Sharing out the kinetic energy in He₂H₆⁹⁺ as a piece of the triangular lattice

Nuclei 1–8, of charges 1, 1, 2, 2, 1, 1, 1, 1, are fixed in the xy plane at (0,1), (0,3), (2,1), (2,3), (3,0), (3,2), (3,4) and (5,2), with x in units of 0.5 and y in units of 0.5√3. An electron in ℝ³, at distances r₁, …, r₈ from them, has H = −½Δ − 1/r₁ − 1/r₂ − 2/r₃ − 2/r₄ − 1/r₅ − 1/r₆ − 1/r₇ − 1/r₈ in atomic units. How well do fragments of fewer than 8 nuclei bound its ground energy E from below?

Bounds are rounded outwards (lower ones down, upper ones up). Gaps, and the percentages of them closed, come from the printed bounds.

The point group C₂v makes the sites within {1,2}, {3,4} and {5,7} equivalent. The distances are
site | to 1 | to 2 | to 3 | to 4 | to 5 | to 6 | to 7 | to 8
1 | 0 | 1.73 | 1 | 2 | 1.73 | 1.73 | 3 | 2.65
3 | 1 | 2 | 0 | 1.73 | 1 | 1 | 2.65 | 1.73
5 | 1.73 | 3 | 1 | 2.65 | 0 | 1.73 | 3.46 | 2
6 | 1.73 | 1.73 | 1 | 1 | 1.73 | 0 | 1.73 | 1
8 | 2.65 | 2.65 | 1.73 | 1.73 | 2 | 1 | 2 | 0

If H is an average of Hamiltonians with charges on fewer sites, E is at least the average of their ground energies, since H's ground state is a trial state for each of these fragments. If each fragment's weight is shared among its images under C₂v, it's enough to match the total charges 2 on {1,2}, 4 on {3,4}, 2 on {5,7}, 1 on {6} and 1 on {8}. Single atoms do best with charge 10 each and the weights 1/5, 2/5, 1/5, 1/10 and 1/10, which gives E ≥ −50. For more sites, a search with linear programs picks weights, and charges in steps of 0.5. Beyond pairs it skips some sets of sites, favouring the most spread out. Pairs are certified in spheroidal coordinates, larger fragments by Birman–Schwinger.

With nearest-neighbour pairs:
−½Δ − 5/r₁ − 5/r₃ (sites 1 apart) ≥ −18.12, weight 2/5
−½Δ − 5/r₃ − 5/r₅ (sites 1 apart) ≥ −18.12, weight 2/5
−½Δ − 5/r₆ − 5/r₈ (sites 1 apart) ≥ −18.12, weight 1/5
The charges add up: (2/5)(5) = 2 on {1,2}; (2/5)(5) + (2/5)(5) = 4 on {3,4}; (2/5)(5) = 2 on {5,7}; (1/5)(5) = 1 on {6}; (1/5)(5) = 1 on {8}. So E ≥ −(2/5)(18.12) − (2/5)(18.12) − (1/5)(18.12) ≥ −18.12.

With all pairs:
−½Δ − 5/r₁ − 5/r₆ (sites 1.73 apart) ≥ −15.43, weight 1/5
−½Δ − 5/r₁ − 5/r₈ (sites 2.65 apart) ≥ −14.40, weight 1/5
−½Δ − 5/r₃ − 5/r₄ (sites 1.73 apart) ≥ −15.43, weight 1/5
−½Δ − 5/r₃ − 5/r₇ (sites 2.65 apart) ≥ −14.40, weight 2/5
The charges add up: (1/5)(5) + (1/5)(5) = 2 on {1,2}; (1/5)(10) + (2/5)(5) = 4 on {3,4}; (2/5)(5) = 2 on {5,7}; (1/5)(5) = 1 on {6}; (1/5)(5) = 1 on {8}. So E ≥ −(1/5)(15.43) − (1/5)(14.40) − (1/5)(15.43) − (2/5)(14.40) ≥ −14.82.

With triples:
−½Δ − 3.5/r₁ − 3.5/r₂ − 3.5/r₆ (sites 1.73, 1.73, 1.73 apart) ≥ −10.53, weight 52/931
−½Δ − 3.5/r₁ − 3.5/r₃ − 4/r₄ (sites 1, 2, 1.73 apart) ≥ −12.64, weight 4/133
−½Δ − 3/r₁ − 3/r₄ − 3/r₅ (sites 2, 1.73, 2.65 apart) ≥ −7.90, weight 31/133
−½Δ − 3.5/r₁ − 3.5/r₆ − 3.5/r₇ (sites 1.73, 3, 1.73 apart) ≥ −10.26, weight 214/931
−½Δ − 3/r₃ − 3.5/r₄ − 3/r₅ (sites 1.73, 1, 2.65 apart) ≥ −9.95, weight 22/133
−½Δ − 3.5/r₃ − 3.5/r₄ − 3.5/r₈ (sites 1.73, 1.73, 1.73 apart) ≥ −10.53, weight 2/7
The charges add up: (52/931)(7) + (4/133)(3.5) + (31/133)(3) + (214/931)(3.5) = 2 on {1,2}; (4/133)(7.5) + (31/133)(3) + (22/133)(6.5) + (2/7)(7) = 4 on {3,4}; (31/133)(3) + (214/931)(3.5) + (22/133)(3) = 2 on {5,7}; (52/931)(3.5) + (214/931)(3.5) = 1 on {6}; (2/7)(3.5) = 1 on {8}. So E ≥ −(52/931)(10.53) − (4/133)(12.64) − (31/133)(7.90) − (214/931)(10.26) − (22/133)(9.95) − (2/7)(10.53) ≥ −9.83.

With quadruples:
−½Δ − 2.5/r₁ − 3/r₂ − 3/r₅ − 3/r₆ (sites 1.73, 1.73, 1.73, 3, 1.73, 1.73 apart) ≥ −9.64, weight 1/3
−½Δ − 2/r₁ − 2.5/r₃ − 3/r₄ − 2.5/r₈ (sites 1, 2, 2.65, 1.73, 1.73, 1.73 apart) ≥ −8.73, weight 1/27
−½Δ − 2.5/r₁ − 3/r₃ − 3.5/r₄ − 3/r₈ ≥ −11.18, weight 1/27
−½Δ − 3/r₃ − 3/r₄ − 1.5/r₅ − 1.5/r₇ (sites 1.73, 1, 2.65, 2.65, 1, 3.46 apart) ≥ −8.48, weight 23/90
−½Δ − 3/r₃ − 3/r₄ − 2/r₅ − 2/r₇ ≥ −9.20, weight 1/54
−½Δ − 3/r₃ − 3/r₄ − 0.5/r₅ − 2.5/r₈ (sites 1.73, 1, 1.73, 2.65, 1.73, 2 apart) ≥ −8.38, weight 43/135
The charges add up: (1/3)(5.5) + (1/27)(2) + (1/27)(2.5) = 2 on {1,2}; (1/27)(5.5) + (1/27)(6.5) + (23/90)(6) + (1/54)(6) + (43/135)(6) = 4 on {3,4}; (1/3)(3) + (23/90)(3) + (1/54)(4) + (43/135)(0.5) = 2 on {5,7}; (1/3)(3) = 1 on {6}; (1/27)(2.5) + (1/27)(3) + (43/135)(2.5) = 1 on {8}. So E ≥ −(1/3)(9.64) − (1/27)(8.73) − (1/27)(11.18) − (23/90)(8.48) − (1/54)(9.20) − (43/135)(8.38) ≥ −8.96.

All 8 nuclei together, with 11 Sturmian shells each, give −7.976 ≤ E ≤ −7.941 in 1.4 s. Gaps are measured from −7.941.
fragments | site sets tried | lower | gap/(−E) | previous gap closed | added time
atoms | 5 | −50 | 530% | – | –
nearest-neighbour pairs | 4 | −18.12 | 128% | 76% | 90 ms
all pairs | 16 | −14.82 | 87% | 32% | 0.3 s
triples | 14 | −9.83 | 24% | 73% | 11 s
quadruples | 12 | −8.96 | 13% | 46% | 27 s

By weight, the chosen pairs are 2.28 apart, against 1.87 over all 28 pairs. Searching again without one pair and its equivalents takes −14.82 to −14.94 for {1,6}, −14.94 for {1,8}, −14.94 for {3,4} and −14.93 for {3,7}. The pair bound lets each fragment choose its own state, with these uncertified moments:
state | ⟨−½Δ⟩ | ⟨1/r⟩ at 1,2 | ⟨1/r⟩ at 3,4 | ⟨1/r⟩ at 5,7 | ⟨1/r⟩ at 6 | ⟨1/r⟩ at 8
{1,6}, charges 5, 5 | 12.3 | 2.77 | – | – | 2.77 | –
{1,8}, charges 5, 5 | 12.5 | 2.69 | – | – | – | 2.69
{3,4}, charges 5, 5 | 12.3 | – | 2.77 | – | – | –
{3,7}, charges 5, 5 | 12.5 | – | 2.69 | 2.69 | – | –
all 8 | 2.0 | 0.732 | 1.32 | 0.626 | 1.32 | 0.668
On average they pay 12.4 of kinetic energy for 27.2 of attraction, where the real state pays 2.0 for 9.9.

The nuclei repel by at least 27.88, so the −18.12 from nearest-neighbour pairs, unlike the atoms' bound, puts this geometry above −2, the energy of He⁺ and 7 distant bare nuclei.